Weighted clusters for the spin-1/2 ring-exchange model on a 1/5-depleted face-centred cubic lattice, J = (1, 1, 1, 1), K = 0.3

Spins 1/2 sit on an infinite face-centred cubic lattice with 1/5 of its sites removed. Its 3D cell has four sites (A1 to A4), and A2(0,−1,0) is A2 shifted by (0,−1,0) cells. Each cell's 18 bonds form four symmetry classes:
class 1, J₁ = 1: A1–A4, A2–A3 (making dimers)
class 2, J₂ = 1: A1–A2(0,−1,0), A1–A3(0,0,−1), A2–A4(−1,0,−1), A3–A4(−1,−1,0) (making squares)
class 3, J₃ = 1: A1–A2, A1–A2(1,0,0), A1–A3, A1–A3(1,0,0), A2–A4, A2–A4(−1,0,0), A3–A4, A3–A4(−1,0,0) (making one-dimensional strands)
class 4, J₄ = 1: A1–A4(0,0,−1), A1–A4(−1,0,−1), A2–A3(0,1,0), A2–A3(1,1,0) (making chains)
H = Σ J Sᵢ·Sⱼ + K Σ R counts each bond once, with K = 0.3 and ħ = 1. Each cell has a term R on the rings A1–A2–A3(1,1,0)–A2(1,0,0), A1–A3(1,0,0)–A1(1,0,0)–A4(0,0,−1), A1–A4(−1,0,−1)–A2(0,0,−1)–A4(0,0,−1) and A2–A3(0,1,0)–A4(0,1,0)–A3(1,1,0). It is the cyclic permutation of the four spins plus its inverse. Bound the ground-state energy per site, e.

Bounds are rounded outwards (lower ones down, upper ones up). Unless stated otherwise, gaps and percentages come from the printed numbers.

Let c₁, c₂, c₃, c₄ be the means of ⟨S·S⟩ over each class and r that of ⟨R⟩ over the rings. Then e = 0.5 c₁ + c₂ + 2c₃ + c₄ + 0.3 r. One bond has S·S = −3/4, 1/4 at total spin 0, 1, with levels −0.75, 0.25. R lies between −2 and 2. Term by term, e ≥ −(9/2) × 0.75 − 0.6 = −3.9750.

Any state bounds e from above. These repeat a unit along the given cell vectors, perhaps with commuting or disjoint gates on top, so that interval arithmetic can evaluate them on the infinite lattice.
optimized unit | repeated by | e ≤
16 unentangled spins | (1,2,0) (1,0,2) (1,0,0) | −0.4466
one 16-site cluster | (2,1,1) (1,−1,1) (0,1,1) | −0.6400
one 16-site cluster joined by four 4-site gates | (2,1,1) (1,−1,1) (0,1,1) | −0.7103

For Anderson's cluster bound, spread one cell's total couplings, 2 for c₁, 4 for c₂, 8 for c₃, 4 for c₄ and 1.2 for r, over the matching terms in a cluster, to make an operator W. Averaged over its symmetry copies, ⟨W⟩ = 4e in the ground state, so e ≥ λ/4 for its lowest eigenvalue λ. The weights can be tuned, and other terms added with weights that cancel over equivalent places, since neither changes that average. These are six of 48 clusters tried with tuned weights, each the best trade-off of bound and simplicity in its size range, except II, picked as a weaker contrast:
I, a triangle with four of its 15 neighbours: A1, A2, A3, A4, A4(−1,0,−1), A1(−1,0,0), A2(0,−1,0)
II, a class-1 bond with six of its twelve neighbours: A1, A4, A2(0,−1,0), A3(1,1,0), A2, A3, A2(1,0,0), A3(1,0,0)
III, a triangle with six of its 17 neighbours: A1, A3, A2(0,−1,0), A4, A3(1,0,0), A2, A1(−1,0,0), A4(−1,0,−1), A4(−1,−1,0)
IV, a triangle with eight of its 17 neighbours: A1, A3, A2(0,−1,0), A4, A3(1,0,0), A2, A1(−1,0,0), A4(−1,0,−1), A4(−1,−1,0), A2(−1,−1,0), A1(−1,−1,0)
V, A1 with its nine neighbours and three further sites: A1, A2(0,−1,0), A3(0,0,−1), A4, A3, A3(1,0,0), A2, A2(1,0,0), A3(1,1,0), A4(0,0,−1), A4(−1,0,−1), A1(1,0,0), A1(−1,0,0)
VI, a class-1 bond with ten of its twelve neighbours and four further sites: A1, A4, A2(0,−1,0), A3(1,1,0), A2, A3, A2(1,0,0), A3(1,0,0), A1(0,0,1), A4(0,0,−1), A1(1,0,1), A4(−1,0,−1), A1(1,0,0), A1(−1,0,0), A4(1,0,0), A4(−1,0,0)

The table has certified lower bounds on e, with the number of free weights in brackets. The gap is from a row's best bound to the best trial state's energy, relative to 0.7853, that state's depth below the infinite-temperature energy 0.075.
cluster | sites | bonds by class | equal weights | tuned weights | added pair terms | added four-site terms | gap | seconds
I | 7 | 2+2+6+3 | −1.5604 | −1.4576 (9) | −1.4369 (11) | −1.3794 (30) | 85% | 0.1
II | 8 | 3+2+8+4 | −1.5093 | −1.4849 (2) | none free | −1.3784 (3) | 85% | 0.2
III | 9 | 2+3+9+4 | −1.4303 | −1.2690 (15) | −1.2527 (21) | −1.2126 (85) | 64% | 1
IV | 11 | 3+4+12+5 | −1.3239 | −1.1368 (22) | −1.1282 (37) | not run | 53% | 0.8
V | 13 | 3+5+14+8 | −1.2851 | −1.0509 (15) | −1.0342 (28) | not run | 41% | 4
VI | 16 | 5+6+16+12 | −1.2262 | −1.0641 (9) | −1.0501 (20) | not run | 43% | 24
On V, tuned weights close 41% of the gap from −1.2851 and added pair terms 2.9%. The 13 sites of V beat the 16 of VI by 0.0159.

Number the sites of VI from 1 to 16. Each row's terms share its weight evenly.
for | terms | equal weight | mean in a ground state of that W | tuned weight
c₁ | 1–2 | 0.4 | −0.171 | 1.42
c₁ | 5–6, 7–8 | 0.8 | −0.192 | 0.6
c₁ | 13–15, 14–16 | 0.8 | −0.214 | −0.02
c₂ | 1–3, 2–4 | 4/3 | −0.445 | 2.24
c₂ | 5–12, 6–9, 7–10, 8–11 | 8/3 | −0.323 | 1.76
c₃ | 1–5, 1–7, 2–6, 2–8 | 2 | −0.163 | 3.32
c₃ | 1–6, 1–8, 2–5, 2–7 | 2 | −0.003 | 3.22
c₃ | 5–14, 6–16, 7–13, 8–15 | 2 | 0.111 | 0.92
c₃ | 5–16, 6–14, 7–15, 8–13 | 2 | −0.339 | 0.54
c₄ | 1–10, 1–12, 2–9, 2–11 | 4/3 | −0.046 | 3.42
c₄ | 3–6, 3–8, 4–5, 4–7 | 4/3 | −0.191 | 0.9
c₄ | 9–16, 10–13, 11–15, 12–14 | 4/3 | −0.489 | −0.32
r | 1–5–4–7, 3–6–2–8 | 0.4 | −0.673 | 0.41
r | 1–8–13–10, 9–16–5–2, 11–2–7–15, 14–6–1–12 | 0.8 | −1.287 | 0.79
Equal weights let c₃ be −0.339 on 5–16 but 0.111 on the equivalent 5–14. Tuning gives these two terms the weights 0.14 and 0.23, and both means become −0.084 in a mixture of the tuned W's lowest states. For total Sᶻ = 0, 1, 2, 3, 4, W's lowest levels are −4.2565, −4.2558, −4.2338, −4.1006, −3.7436, and no other sector goes below the least of them. With these rounded weights, interval Cholesky factorization proves W ≥ −4.2565, so e ≥ −1.0642. The table's −1.0641 comes from a separate certificate, with the weights tuned to seven decimals.

That optimum still tells apart operators that the lattice makes equivalent. Added terms equalize the sets (a), (b) and (c) in turn, each the best of up to four tried, using four of the eleven further free weights.
set | added terms | mean just before its turn | weight
(a) | S·S on 1–9, 1–11, 2–10, 2–12 | 0.117 | 0.55
(a) | S·S on 3–5, 3–7, 4–6, 4–8 | 0.070 | −0.16
(a) | S·S on 9–14, 10–15, 11–13, 12–16 | 0.067 | −0.39
(b) | S·S on 3–9, 3–11, 4–10, 4–12 | −0.019 | −0.42
(b) | S·S on 3–10, 3–12, 4–9, 4–11 | 0.026 | 0.42
(c) | S·S on 3–13, 3–14, 4–15, 4–16 | −0.091 | −0.21
(c) | S·S on 5–10, 6–11, 7–12, 8–9 | −0.038 | 0.21
The 14 earlier weights are now 1.59, 0.46, −0.05, 2.56, 1.44, 3.82, 3.68, 0.59, −0.09, 3.92, 0.46, −0.38, 0.42, 0.78. With this rounding, W ≥ −4.2139, so e ≥ −1.0535, a gain of 0.0107. With unrounded weights, the three steps bring 61.5%, 25.7% and 12.8% of the gain. The table's −1.0501 comes from a separate certificate, with all 20 free weights tuned to seven decimals.

The best lower bound is the table's entry for V with added pair terms, whose certificate isn't printed. So −1.0342 ≤ e ≤ −0.7103, which is 0.2637 to 0.5876 below the unentangled state's −0.4466. Diagonalizing 20 sites with periods (2,1,0) (1,−1,1) (0,1,1) gives an uncertified −0.8260.
uncertified mean | optimum of cluster V | best trial state | difference × coefficient in e
c₁ | −0.1371 | −0.1953 | −0.0291
c₂ | −0.1485 | −0.1687 | −0.0202
c₃ | −0.1243 | −0.0476 | 0.1534
c₄ | −0.2463 | −0.1777 | 0.0686
r | −1.0740 | −0.5706 | 0.1510
The last column adds up to 0.3237, which differs from cluster V's gap of 0.3239 owing to rounding.

Retuning cluster V, without added terms, at other values of K gives these bounds, beside some of its uncertified means:
K | e ≥ | r
−0.3 | −1.0398 | 1.23
−0.1 | −0.8270 | 0.75
0.1 | −0.8497 | −0.89
0.5 | −1.2742 | −1.14
0.7 | −1.5063 | −1.17
1.1 | −1.9818 | −1.20
Used as a trial state at another K, the original ground state has energy e + (r)(K − 0.3), which can't be below that row's bound. Since e ≤ −0.7103, K = 1.1 gives r ≥ (−1.9818 + 0.7103)/0.8 ≥ −1.590 and K = −0.1 gives r ≤ (−0.8270 + 0.7103)/(−0.4) ≤ 0.292.